Anticommutation bounds for the XYZ model on an offset stack of two triangles

With Pauli matrices X, Y, Z on 6 sites, H is the sum of
XᵢXⱼ + 3YᵢYⱼ − 4ZᵢZⱼ on i–j = 1–2, 1–3, 2–3, 2–4, 3–4, 3–5, 4–5, 4–6, 5–6
Bound its lowest eigenvalue E₀.

Bounds, including those on the stars' eigenvalues, are rounded outwards (lower ones down, upper ones up). Percentages come from the printed bounds.

The 27 terms alone give E₀ ≥ −9×1 − 9×3 − 9×4 = −72. If strings P anticommute in pairs, (Σ cP)² = Σ c². Split H into such groups, and add up their minima:
  X₁X₂ − 4Z₁Z₃ + 3Y₂Y₃ ≥ −√26
  3Y₁Y₂ + X₁X₃ − 4Z₂Z₃ ≥ −√26
  −4Z₁Z₂ + 3Y₁Y₃ + X₂X₃ ≥ −√26
  X₂X₄ − 4Z₃Z₄ + 3Y₄Y₆ ≥ −√26
  3Y₂Y₄ + X₃X₄ − 4Z₄Z₆ ≥ −√26
  −4Z₂Z₄ + 3Y₃Y₄ + X₄X₆ ≥ −√26
  X₃X₅ + 3Y₄Y₅ − 4Z₅Z₆ ≥ −√26
  3Y₃Y₅ − 4Z₄Z₅ + X₅X₆ ≥ −√26
  −4Z₃Z₅ + X₄X₅ + 3Y₅Y₆ ≥ −√26
So E₀ ≥ −9×√26 ≥ −45.892.

Or split H into stars, each with half of each of one site's bonds. Their lowest eigenvalues are at least −4.553 for {1,6}, −6.646 for {2,5} and −8.451 for {3,4}, so E₀ ≥ −39.3.

From above, take a stabilizer state with Z₁Z₂ = Z₁Z₃ = Z₂Z₄ = Z₃Z₅ = Z₄Z₆ = +1. Then Z₂Z₃ = Z₁Z₂·Z₁Z₃ = +1, Z₃Z₄ = Z₁Z₂·Z₁Z₃·Z₂Z₄ = +1, Z₄Z₅ = Z₁Z₂·Z₁Z₃·Z₂Z₄·Z₃Z₅ = +1 and Z₅Z₆ = Z₁Z₂·Z₁Z₃·Z₂Z₄·Z₃Z₅·Z₄Z₆ = +1. The other 18 terms average 0, as each anticommutes with one of these (X₁X₂ with Z₁Z₃, Y₁Y₂ with Z₁Z₃, X₁X₃ with Z₁Z₂, Y₁Y₃ with Z₁Z₂, X₂X₃ with Z₁Z₂, Y₂Y₃ with Z₁Z₂, X₂X₄ with Z₁Z₂, Y₂Y₄ with Z₁Z₂, …). So E₀ ≤ −9×4 = −36.

Diagonalization certifies −36.96893 ≤ E₀ ≤ −36.96892. Relative to that upper bound, the groups are 24% off, the stars 6.3% and the stabilizer state 2.6%. A moment bound minimizes ⟨H⟩ requiring only ⟨O†O⟩ ≥ 0, for O in the span of 1 and:
  the 18 single Paulis (27 moments after symmetry): E₀ ≥ −56.465, 53% off
  the 27 terms, knowing only which anticommute (Lovász): E₀ ≥ −45.892, 24% off
  the terms, with their true products (96 moments): E₀ ≥ −37.246, 0.75% off
  + all strings on a site or bond (177 moments): E₀ ≥ −37.135, 0.45% off
  + products of touching terms (240 moments, 0.3 s): E₀ ≥ −36.9690, <0.001% off
  + products of any two terms (303 moments, 2 s): E₀ ≥ −36.9690, <0.001% off

Uncertified means of each type of term:
term | Lovász | last relaxation | a ground state
XX | −0.196 | 0.116 | 0.116
YY | −0.588 | −0.109 | −0.109
ZZ | 0.784 | 0.974 | 0.974